Four spinless fermions in a double well, in one dimension

Four spinless fermions (ħ = m = 1) move in the continuum on the whole line, in the potential v(x) = −5/cosh²(x + 1) − 5/cosh²(x − 1). They have the softened dipolar repulsion w(r) = 1/(r² + 0.5625)^(3/2). E is the lowest level.

Bounds, including those on v and orbital energies, are rounded outwards (lower ones down, upper ones up). Gaps come from the printed numbers.

Cutting the line at ±11 with Neumann conditions can only lower E, and v ≥ −0.001 outside. With one, two, three or four particles out there, their repulsion dropped and the rest bounded as below, the energy is at least −9.701 − 0.001 = −9.702, −8.153 − 2 × 0.001 = −8.155, −4.529 − 3 × 0.001 = −4.532 or −4 × 0.001 = −0.004. So a lower bound for |x| < 11 holds on the whole line, up to −9.702.

Inside the cuts, orbitals 1 to 8 have energies of at least −4.529, −3.871, −2.294, −1.114, −0.226, 0.009, 0.021, 0.101. Dropping w gives E ≥ −4.529 − 3.871 − 2.294 − 1.114 = −11.808.

A preliminary trial state gives E ≤ −9.93. Bazley's inequality w ≥ P[P(w + c)⁻¹P]⁻¹P − c holds for any projection P and shift c > 0. If P keeps the orbital products with energy under the cutoff −9.93 + 6c, all others stay at or above −9.93, and a finite matrix gives the bound. Projected singly, the pairs in the orbitals (1,2,3,4), even or odd under exchange, would trade means for harmonic means:
pair | number | ⟨w⟩ | 1/⟨1/(w + 0.05)⟩ − 0.05
(1,2) odd | 1 | 0.802 − 0.529 ≈ 0.273 | 0.141
(1,3) odd | 1 | 0.701 − 0.286 ≈ 0.415 | 0.198
(1,4) odd | 1 | 0.489 − 0.134 ≈ 0.355 | 0.129
(2,3) odd | 1 | 0.663 − 0.255 ≈ 0.408 | 0.118
(2,4) odd | 1 | 0.523 − 0.173 ≈ 0.350 | 0.109
(3,4) odd | 1 | 0.545 − 0.278 ≈ 0.267 | 0.064
First order is about −11.808 + 0.273 + 0.415 + 0.355 + 0.408 + 0.350 + 0.267 ≈ −9.740. The cutoff −9.63 keeps eleven states and gives −10.720. The best trial state's main configurations in the first eight orbitals have these uncertified weights.
orbitals | energy | in that matrix's lowest state | in the best trial state (hard-wall orbitals)
(1,2,3,4) | −4.529 − 3.871 − 2.294 − 1.114 = −11.808 | 0.9839 | 0.8610
(1,2,3,6) | −4.529 − 3.871 − 2.294 + 0.009 = −10.685 | 0.0017 | 0.0438
(1,2,3,8) | −4.529 − 3.871 − 2.294 + 0.101 = −10.593 | 0.0052 | 0.0352
(1,2,4,5) | −4.529 − 3.871 − 1.114 − 0.226 = −9.740 | 0.0047 | 0.0341
all others | – | 0.0045 | 0.0259

Rayleigh–Ritz with walls at ±11 gives upper bounds, and gaps are relative to w's effect, 1.86.
c | cutoff | Neumann states | lower | upper | gap | time
0.05 | −9.63 | 11 | −10.72 | −9.92 | 43% | 0.10 s
0.3 | −8.13 | 39 | −10.28 | −9.93 | 19% | 0.14 s
0.7 | −5.73 | 200 | −10.09 | −9.93 | 8.6% | 0.25 s
1 | −3.93 | 504 | −10.029 | −9.945 | 4.5% | 0.45 s
So −10.029 ≤ E ≤ −9.945. Removing particles in turn leaves three particles in [−9.686, −9.671], costing 0.259 to 0.358, then two particles in [−8.15259, −8.15253], costing 1.51841 to 1.53347, then one particle in [−4.52846, −4.52845], costing 3.62407 to 3.62414.

Other repulsions give:
w | E
0.1/(r² + 0.5625)^(3/2) | [−11.6041, −11.6012]
0.25/(r² + 0.5625)^(3/2) | [−11.316, −11.301]
0.5/(r² + 0.5625)^(3/2) | [−10.861, −10.821]
1.5/(r² + 0.5625)^(3/2) | [−9.38, −9.19]